Proving Temple's hypothesis for ¹Σ⁺, ³Σ⁺ and ³Π in LiHe₂H⁶⁺ (line, R = 1.25 bohr)

Two electrons move in the continuum around fixed nuclei: Li, H, He(1) and He(2) lie on a line in that order, with spacing R, where R = 1.25. In atomic units Ĥ = h₁ + h₂ + 1/r₁₂, with h = −∇²/2 − 3/r_Li − 1/r_H − 2/r_He(1) − 2/r_He(2). Energies omit the nuclear repulsion, 2/1.25 + 3/1.25 + 4/1.25 + 2/2.5 + 6/2.5 + 6/3.75 = 12. The point group is C∞v, of whose rotations about the z axis only multiples of 45° are used to sort the states. In each of the sectors ¹Σ⁺ (totally symmetric), ³Σ⁺ and ³Π (transforming like x), the levels are E₀ ≤ E₁ ≤ …, with each multiplet counted once. How much repulsion must a bound on E₁ keep for Temple's inequality to bound E₀?

Bounds are rounded outwards (lower ones and ρ down, upper ones up). Gaps and widths come from the printed numbers, and the gaps are rounded up.

For a normalized ψ of K symmetrized correlated Gaussians, λ = ⟨Ĥ⟩ is an upper bound and r = (Ĥ − λ)ψ is the residual. If λ < ρ ≤ E₁, then (Ĥ − E₀)(Ĥ − ρ) ≥ 0, which gives Temple's E₀ ≥ λ − ‖r‖²/(ρ − λ). Even with half its kinetic energy, h is certified to stay above −14. So with T the electrons' kinetic energy and any s > 0, Ĥ + c ≥ (T + s)/2 for c = 28 + s/2. Dividing the product by Ĥ + c discounts the residual's short wavelengths, and gives the weighted bound E₀ ≥ λ − μ(ρ + c)/(ρ − λ) for a certified μ ≥ 2⟨r|(T + s)⁻¹|r⟩. Both norms are rounded up far enough to cover the rounding of λ.

The states of h below −2.1 are counted by the eigenvalues above 1 of its Birman–Schwinger kernel. Expanding that in 1540 Sturmians, with a bound on the rest, shows that eigenvalue number 16 is at most 0.969, so there are only 15: 7×σ + 3×π + δ. Gaussian orbitals |i⟩ approximate those, and 3×π + 5×σ more, marked °, allow for correlation. Bounds on their residuals prove h ≥ Σ eᵢ|i⟩⟨i| − 2.1(1 − P), where P projects on all 26. These are the main ones used below, with their radius about the centre of charge, their mean inverse distance from each kind of centre (which shows where they sit) and their e:

orbital | √⟨r²⟩ | ⟨1/r_Li⟩ | ⟨1/r_H⟩ | ⟨1/r_He(1)⟩ | ⟨1/r_He(2)⟩ | e
1σ | 1.74 | 2.93 | 0.87 | 0.42 | 0.27 | −6.681
2σ | 1.27 | 0.42 | 0.78 | 1.90 | 1.02 | −5.693
3σ | 1.71 | 0.52 | 0.94 | 0.88 | 1.44 | −4.546
4σ | 1.61 | 0.75 | 1.10 | 1.09 | 0.92 | −3.767
1π | 1.7 | 0.58 | 0.73 | 0.68 | 0.45 | −3.322
2π | 2.0 | 0.62 | 0.58 | 0.61 | 0.51 | −2.887
5σ | 2.4 | 0.63 | 0.60 | 0.47 | 0.34 | −2.731
6σ | 2.6 | 0.58 | 0.46 | 0.51 | 0.45 | −2.470
7σ | 2.7 | 0.54 | 0.60 | 0.57 | 0.51 | −2.226
3π | 2.4 | 0.49 | 0.52 | 0.52 | 0.54 | −2.210
4π° | 1.9 | 0.60 | 0.69 | 0.80 | 0.47 | −1.807
5π° | 2.3 | 0.62 | 0.61 | 0.68 | 0.57 | −1.436
6π° | 2.4 | 0.86 | 0.69 | 0.55 | 0.44 | −0.974
11σ° | 2.5 | 1.77 | 0.66 | 0.63 | 0.35 | −0.868

Without repulsion a configuration has its bare energy, the sum of its e. A state with an electron outside P is only known to lie above −6.681 − 2.1 = −8.781, a ceiling on every bound from these orbitals. Bazley's projection restores part of the repulsion: by Cauchy–Schwarz, 1/r₁₂ is at least the operator that is (Q r₁₂ Q)⁻¹ on a set Q of configurations and 0 elsewhere, so that replacement lowers every level. A bound is set either by an eigenvalue of the matrix inside Q or by something left outside. Q starts from the lowest two configurations. Each later step adds the lowest one outside if that holds the bound down, and otherwise the one that gains most at that step. The first few give a certificate: with their bare energies D on a diagonal and a rounded matrix M ≥ Q r₁₂ Q, completing squares in D + M⁻¹ − x leaves as many negative ones as there are eigenvalues below x. That is done with the exact M⁻¹ and shown rounded, without terms under 0.0005, and rounding M and x can leave it a little below the table's row for the same configurations. The conclusions use each table's last row, and not these short certificates. Each table also shows how far below λ the two bounds on E₀ fall with that ρ, rounded up.

¹Σ⁺ has 12·13/2 (σ⊗σ) + 6·7/2 (π⊗π) + 1·2/2 (δ⊗δ) = 100 configurations. With K = 256 (50 s), λ = −12.00705, ‖r‖² = 0.620, s = 5, c = 30.5 and μ = 2.15×10⁻⁵.

added to Q | its bare energy | ρ set by | ρ | ρ − λ | Temple gap | weighted gap
nothing |  | 1σ 2σ | −12.374 | −0.36695 | no bound | no bound
(1σ)² | −6.681 − 6.681 = −13.362 | Q's matrix | −12.049 | −0.04195 | no bound | no bound
1σ 2σ | −6.681 − 5.693 = −12.374 | Q's matrix | −11.930 | 0.07705 | 8.05 | 0.00519
1σ 3σ | −6.681 − 4.546 = −11.227 | Q's matrix | −11.905 | 0.10205 | 6.08 | 0.00392
1σ 4σ | −6.681 − 3.767 = −10.448 | Q's matrix | −11.894 | 0.11305 | 5.49 | 0.00354
1σ 11σ° | −6.681 − 0.868 = −7.549 | Q's matrix | −11.885 | 0.12205 | 5.08 | 0.00328
1σ 6σ | −6.681 − 2.470 = −9.151 | Q's matrix | −11.871 | 0.13605 | 4.56 | 0.00295
all 100 |  | Q's matrix | −11.786 | 0.22105 | 2.81 | 0.00183

In this order it takes two configurations to lift ρ above λ. For the first three, with x = −11.907:

rows of M | rows of M⁻¹, to four decimals | diagonal of D + M⁻¹ − x
0.762  −0.157  −0.111 | 1.3437  0.0978  0.0767 | −0.1113
−0.157  2.643  −0.619 | 0.0978  0.4067  0.0960 | −0.0603
−0.111  −0.619  2.734 | 0.0767  0.0960  0.3906 | 1.0706

The quadratic form is about 1.071(v₃ + 0.072v₁ + 0.090v₂)² − 0.117(v₁ − 0.778v₂)² + 0.0018v₂². Outside Q nothing is below (2σ)² at −11.386, so E₁ ≥ −11.907, against the table's −11.905.

³Σ⁺ has 12·11/2 (σ⊗σ) + 6·5/2 (π⊗π) = 81 configurations. With K = 256 (50 s), λ = −11.973336, ‖r‖² = 0.431, s = 5, c = 30.5 and μ = 9.85×10⁻⁶.

added to Q | its bare energy | ρ set by | ρ | ρ − λ | Temple gap | weighted gap
nothing |  | 1σ 3σ | −11.227 | 0.746336 | 0.578 | 0.000255
1σ 2σ | −6.681 − 5.693 = −12.374 | 1σ 3σ | −11.227 | 0.746336 | 0.578 | 0.000255
1σ 3σ | −6.681 − 4.546 = −11.227 | Q's matrix | −10.846 | 1.127336 | 0.383 | 0.000172
1σ 4σ | −6.681 − 3.767 = −10.448 | Q's matrix | −10.823 | 1.150336 | 0.375 | 0.000169
3σ 4σ | −4.546 − 3.767 = −8.313 | Q's matrix | −10.821 | 1.152336 | 0.375 | 0.000169
1σ 7σ | −6.681 − 2.226 = −8.907 | Q's matrix | −10.820 | 1.153336 | 0.374 | 0.000169
3σ 5σ | −4.546 − 2.731 = −7.277 | Q's matrix | −10.820 | 1.153336 | 0.374 | 0.000169
all 81 |  | Q's matrix | −10.811 | 1.162336 | 0.371 | 0.000167

Dropping the repulsion already gives ρ > λ. For the first three, with x = −10.826:

rows of M | rows of M⁻¹, to four decimals | diagonal of D + M⁻¹ − x
2.69  −0.58  0.05 | 0.3904  0.0888  0.0254 | −1.1576
−0.58  2.80  −0.87 | 0.0888  0.4256  0.1612 | 0.0246
0.05  −0.87  2.27 | 0.0254  0.1612  0.5017 | 0.8797

The quadratic form is about −1.158(v₁ − 0.077v₂ − 0.022v₃)² + 0.880(v₃ + 0.185v₂)² + 0.0012v₂². Outside Q nothing is below 2σ 3σ at −10.239, so E₁ ≥ −10.826, against the table's −10.823.

³Π has 12·6 (σ⊗π) + 6·1 (π⊗δ) = 78 configurations. With K = 256 (92 s), λ = −9.52143, ‖r‖² = 0.587, s = 10, c = 33 and μ = 3.70×10⁻⁵. This ψ also reaches ³Φ, which Bazley's bound puts above −8.781.

added to Q | its bare energy | ρ set by | ρ | ρ − λ | Temple gap | weighted gap
nothing |  | 1σ 2π | −9.568 | −0.04657 | no bound | no bound
1σ 1π | −6.681 − 3.322 = −10.003 | Q's matrix | −9.544 | −0.02257 | no bound | no bound
1σ 2π | −6.681 − 2.887 = −9.568 | Q's matrix | −9.062 | 0.45943 | 1.28 | 0.00193
1σ 3π | −6.681 − 2.210 = −8.891 | Q's matrix | −9.052 | 0.46943 | 1.26 | 0.00189
1σ 5π° | −6.681 − 1.436 = −8.117 | Q's matrix | −9.044 | 0.47743 | 1.23 | 0.00186
1σ 6π° | −6.681 − 0.974 = −7.655 | Q's matrix | −9.039 | 0.48243 | 1.22 | 0.00184
1σ 4π° | −6.681 − 1.807 = −8.488 | Q's matrix | −9.033 | 0.48843 | 1.21 | 0.00182
all 78 |  | Q's matrix | −9.017 | 0.50443 | 1.17 | 0.00176

In this order it takes two configurations to lift ρ above λ. For the first three, with x = −9.056:

rows of M | rows of M⁻¹, to four decimals | diagonal of D + M⁻¹ − x
2.18  −0.67  0.19 | 0.5020  0.1416  0.0027 | −0.4450
−0.67  2.39  −0.73 | 0.1416  0.4932  0.1149 | −0.0188
0.19  −0.73  2.90 | 0.0027  0.1149  0.3736 | 0.5386

The quadratic form is about 0.539(v₃ + 0.005v₁ + 0.213v₂)² − 0.445(v₁ − 0.317v₂)² + 0.0013v₂². Outside Q nothing is below 2σ 1π at −9.015, so E₁ ≥ −9.056, against the table's −9.052.

Below, E₀ is enclosed by λ and the smallest gap. Separate Ritz calculations bound E₁ from above. The width of E₀'s enclosure is given relative to the ionization energy (the ion's ground energy, from a separate trial function, less this level's upper bound: −6.679 + 12.007 = 5.328 for ¹Σ⁺, −6.679 + 11.973 = 5.294 for ³Σ⁺, −6.679 + 9.521 = 2.842 for ³Π).

sector | leading configurations of E₀ → E₁ (uncertified) | E₀ | width | E₁ | E₁ − E₀
¹Σ⁺ | 1σ 2σ (85%) → (1σ)² (80%) | [−12.00888, −12.00705] | 0.034% | [−11.786, −11.657] | [0.221, 0.352]
³Σ⁺ | 1σ 2σ (99%) → 1σ 3σ (95%) | [−11.973503, −11.973336] | 0.0032% | [−10.811, −10.803] | [1.162, 1.171]
³Π | 1σ 1π (88%) → 1σ 2π (82%) | [−9.52319, −9.52143] | 0.062% | [−9.017, −8.990] | [0.504, 0.534]

The lowest triplet is ³Σ⁺, as the same methods give ³Π ≥ −9.52319 and at least −8.781 in every other sector.